Is there a gap in a weighted Fredkin chain?

Each site of an infinite chain has the states |u⟩, |d⟩, and H = Σhᵢ, where hᵢ acts on 3 consecutive sites as P₁ + P₂, with orthogonal projectors on
P₁: |udu⟩ − 3|uud⟩
P₂: 2|dud⟩ − 3|udd⟩
Bound Δ, the infimum of the positive spectrum over all finite defects and domain walls between zero-energy states.

All bounds are rounded outwards (lower ones down, upper ones up). The percentage width comes from the printed bounds.

The moves conserve the count N(d). Up to period 3, the repeating patterns on which no term acts are u and d.

Upper bounds. H maps a finite defect in such patterns only to other shapes and positions of it, and any positive level among these is at least Δ (z is the Bloch phase per step, tried at ±1). A search of hundreds of defects for low levels gave these examples:
- …uuu d uuu… only hops, in steps of 1. On it 10H = 10 − 3z − 3z⁻¹. At z = 1 this is 2/5.
- …ddd u ddd… only hops, in steps of 1. On it 13H = 13 − 6z − 6z⁻¹. At z = 1 this is 1/13.
- …ddd uudd uuu… reaches more than 1000 shapes. Keeping 3, 10, 40, 200, 1000 of them, always adding the narrowest neighbour (widths up to 5, 6, 8, 15, 29), and minimizing ⟨H²⟩/⟨H⟩, which ignores zero modes, gives Δ ≤ 0.689, 0.361, 0.112, 0.01993, 0.0189456.

On 4 sites, h₁+h₂ splits the strings on which it acts into connected classes:
uuud uudu uduu: [[9,−3,0], [−3,10,−3], [0,−3,1]]/10, eigenvalues 0, 7/10, 13/10
uudd udud: [[207,−99], [−99,53]]/130, characteristic polynomial 130x² − 260x + 9, eigenvalues 0.0352, 1.96
uddu duud dudu: [[90,0,−60], [0,117,−39], [−60,−39,53]]/130, characteristic polynomial x(65x² − 130x + 63), eigenvalues 0, (65 − √130)/65, (65 + √130)/65
uddd dudd ddud: [[9,−6,0], [−6,13,−6], [0,−6,4]]/13, eigenvalues 0, 7/13, 19/13

On 5 sites, h₁+h₂+h₃ has these classes:
uuuud uuudu uuduu uduuu: [[9,−3,0,0], [−3,10,−3,0], [0,−3,10,−3], [0,0,−3,1]]/10, characteristic polynomial x(x − 1)(50x² − 100x + 41), eigenvalues 0, (10 − 3√2)/10, 1, (10 + 3√2)/10
uuudd uudud uuddu uduud ududu: [[207,−99,0,0,0], [−99,170,0,−39,0], [0,0,207,0,−99], [0,−39,0,130,−39], [0,0,−99,−39,66]]/130, eigenvalues 0.0323, 0.577, 1.13, 2.00, …
uuddd ududd uddud duudd dudud: [[207,−99,0,0,0], [−99,143,−60,0,0], [0,−60,130,0,−60], [0,0,0,207,−99], [0,0,−60,−99,93]]/130, eigenvalues 0.0269, 0.447, 1.23, 2.06, …
udduu duuud duudu duduu: [[90,0,0,−60], [0,117,−39,0], [0,−39,130,−39], [−60,0,−39,53]]/130, characteristic polynomial x(x − 1)(1300x² − 2600x + 1143), eigenvalues 0, 0.652, 1, 1.35
udddu duddu dduud ddudu: [[90,−60,0,0], [−60,130,0,−60], [0,0,117,−39], [0,−60,−39,53]]/130, characteristic polynomial x(x − 1)(845x² − 1690x + 639), eigenvalues 0, (65 − √1030)/65, 1, (65 + √1030)/65
udddd duddd ddudd dddud: [[9,−6,0,0], [−6,13,−6,0], [0,−6,13,−6], [0,0,−6,4]]/13, characteristic polynomial x(x − 1)(169x² − 338x + 97), eigenvalues 0, (13 − 6√2)/13, 1, (13 + 6√2)/13

Lower bounds. Let εₘ be the least nonzero level of m consecutive terms with open ends. Terms more than 2 apart commute, so their products are ≥ 0, and ‖h‖ ≤ 1. Squaring the block and adding its translates, as Knabe did, then gives Δ ≥ (mεₘ − 2²)/(m − 2), which no length below makes positive. More flexibly, a semidefinite program makes Σᵢⱼhᵢhⱼ/(m − |i − j|) − γΣhᵢ/m + Y⊗1 − 1⊗Y ≥ 0 on the block, where Y acts on the excited states of m − 1 terms, within each class of strings that they connect. Over all translates Y cancels and only distant products are missing, so H² ≥ γH and Δ ≥ γ.
m | largest matrix | εₘ ≥ | in the class of | unknowns in Y | γ | seconds
3 | 5 | 0.0269 | uuddd | 12 | fails (≈ −0.26) | 0.02
4 | 9 | 0.0234 | uudddd | 54 | 0.00429 | 0.07
5 | 14 | 0.0217 | uuddddu | 200 | 0.01881 | 0.1
6 | 28 | 0.0203 | uudddddu | 720 | 0.018916 | 0.4
7 | 48 | 0.0197 | uuddddddu | 2520 | 0.0189378 | 4
8 | 90 | 0.0194 | uudddddddu | – | not run | 0.1
9 | 165 | 0.0192 | uuddddddduu | – | not run | 0.2

What mattered at m = 6. Each version of that inequality is limited by a worst block state (uncertified), whose products at distance 0, 1, … add up to about the best γ, in units of its energy. With Y = 0 it has 1, 3, 7, 18, 35, 36% of its energy on successive terms, whereas Y forces equal shares.
version | % of its energy in the leading parts of h | products by distance | γ
Y = 0 | P₂: 62, P₁: 38 | 1.000, −0.954, −0.255, 0.0003, 0.0001, ≈0 | none
no products beyond distance 2 | P₂: 58, P₁: 42 | 1.0000, −0.7515, −0.2314 | 0.0170
full | P₂: 55, P₁: 45 | 1.0000, −0.9288, −0.0528, 0.0004, ≈0, ≈0 | 0.018916

So 0.0189378 ≤ Δ ≤ 0.0189456, a width of 0.041% of the upper bound.